Band bottom of a rhombohedral array of quantum dots with space group R3̄m

A particle in the infinite continuum has H = −∇²/(4π²) + V. The cell is spanned by two unit vectors 120° apart and a perpendicular one of length 2, with extra translations (2/3, 1/3, 1/3) and (1/3, 2/3, 2/3). With centres in fractional coordinates, V = −0.4 in a ball of radius 0.39 centred at (0, 0, 1/2); and V = 0 elsewhere. Bound its least energy E₀.

Bounds are rounded outwards (lower ones down, upper ones up), and each term in a sum's upper bound is rounded up. Percentage widths come from the printed numbers.

The balls fill f = 3×(4π/3)×0.39³/(2×√3/2) ≈ 0.43037 of the cell. So ⟨V⟩ ≈ −0.172148, its variance is σ² ≈ 0.039224, and −0.4 ≤ E₀ ≤ −0.1721. Wave vectors are listed in the reciprocal basis, so exp(2πi G·r) is periodic for integers G = (h, j, l) with j + l − h divisible by 3, and |G|² = (4/3)[h² + hj + j² + 0.1875l²]. The ground state is periodic, and every wave but the constant has kinetic energy t = |G|² ≥ 19/12. Temple's bound is ⟨V⟩ − σ²/(19/12 − 0.4 − ⟨V⟩) ≥ −0.2011. Capping all those t at 19/12 lowers H to 19/12 + V minus 19/12 times the projector on the constant. So E is a lower bound if 19/12 + V − E is positive, with harmonic mean at least 19/12. At E = −0.1975 that mean is 1/(0.43037/(19/12 − 0.2025) + 0.56963/(19/12 + 0.1975)) ≈ 1.58343.

The Fourier coefficients are V(G) = V f F S, where F = 3(sin x − x cos x)/x³ at x = 2π|G| × radius, and S is the mean of exp(−2πi G·r) over the centres. Let w sum |V(G)|² over a set of equivalent G, so that by Parseval the w total σ². Off the constant, H ≥ t − 0.4, so by the Schur complement any E below 71/60 with Σ w/(t − 0.4 − E) ≤ ⟨V⟩ − E is a lower bound. Try E = −0.1905, with F and w calculated from unrounded values:

G | count | t | x | F | S | w | w/(t − 0.2095) ≤
(1, 0, 1) | 6 | 19/12 | 3.08 | 0.321 | −1 | 0.01832 | 0.01334
(0, 0, 3) | 2 | 2.25 | 3.68 | 0.160 | −1 | 0.00152 | 0.00075
(0, 1, 2) | 6 | 7/3 | 3.74 | 0.144 | 1 | 0.003696 | 0.00175
(1, 1, 0) | 6 | 4 | 4.90 | −0.048 | 1 | 0.000417 | 0.00012
(1, 0, 4) | 6 | 16/3 | 5.66 | −0.086 | 1 | 0.00131 | 0.00026
(0, 2, 1) | 6 | 67/12 | 5.79 | −0.086 | −1 | 0.00132 | 0.00025
(1, 1, 3) | 12 | 6.25 | 6.13 | −0.081 | −1 | 0.002333 | 0.00039
(2, 0, 2) | 6 | 19/3 | 6.17 | −0.080 | 1 | 0.00113 | 0.00019

The remaining 0.00918, or 23% of σ², has t ≥ 91/12 and adds at most 0.00125. The total, 0.01830, is under ⟨V⟩ − E ≥ 0.01835, so E₀ ≥ −0.1905, which beats −0.1975.

In real space, cut out a ball of radius 0.44 around each dot, with a free (Neumann) wall, which can only lower the energy. These don't overlap, and H ≥ 0 between them. At E = −0.2836 the radial solution sin(qr)/r has q ≈ 2.144, no node, and u′/u ≈ −0.627 at r = 0.39. The outer solution, with decay rate 3.346 and no slope at the wall, has the lower value −0.628 there. Joined, they make a positive u with Hu ≥ Eu, so E₀ ≥ −0.2836, which is no better than −0.1905.

Now keep all waves below t = Λ, and write [g] for a function's matrix in them. Schur's bound subtracts ([V²] − [V]²)/(Λ − 0.4 − E) from [V]. Capping the kinetic energy at Λ replaces [V] by [1/(Λ + V − E)]⁻¹ − Λ + E, since a positive g is at least [1/g]⁻¹. Either way, E is a lower bound if t plus that matrix has no eigenvalue below E.

waves | Λ | Ritz (upper) | Schur | capped | width/(⟨V⟩ − E₀) | time
1 | 19/12 | −0.172 | −0.201 | −0.198 | 165% | 3 ms
15 | 4 | −0.1865 | −0.1905 | −0.1903 | 24% | 3 ms
51 | 91/12 | −0.1875 | −0.1888 | −0.1888 | 8.3% | 6 ms
155 | 16 | −0.18778 | −0.18819 | −0.18819 | 2.6% | 24 ms
391 | 30.25 | −0.18786 | −0.18802 | −0.18802 | 1.0% | 0.2 s
999 | 667/12 | −0.187888 | −0.187954 | −0.187954 | 0.42% | 2.2 s

So −0.187954 ≤ E₀ ≤ −0.187888. The table's percentages take ⟨V⟩ − E₀ as 0.01574. From 155 waves on, the width falls about as Λ^−1.5. The Ritz state has kinetic energy 0.016, and 51% of its weight in the balls, which fill 43%.

Second-order perturbation theory has Σw/t ≈ 0.01157 + 0.00068 + 0.00158 + 0.00010 + 0.00025 + 0.00024 + 0.00037 + 0.00018, plus at most 0.00122. Its energy, in [−0.1884, −0.1871], isn't placed on either side of E₀ by these bounds.

At other strengths:

V scaled by | ⟨V⟩ | capped, one wave | E₀ from 391 waves
−1 | 0.1721 | 0.1485 | [0.15731, 0.15748]
0.25 | −0.0430 | −0.0446 | [−0.04401, −0.04400]
1 | −0.1721 | −0.1975 | [−0.18802, −0.18786]
4 | −0.6886 | −1.0526 | [−0.9413, −0.9392]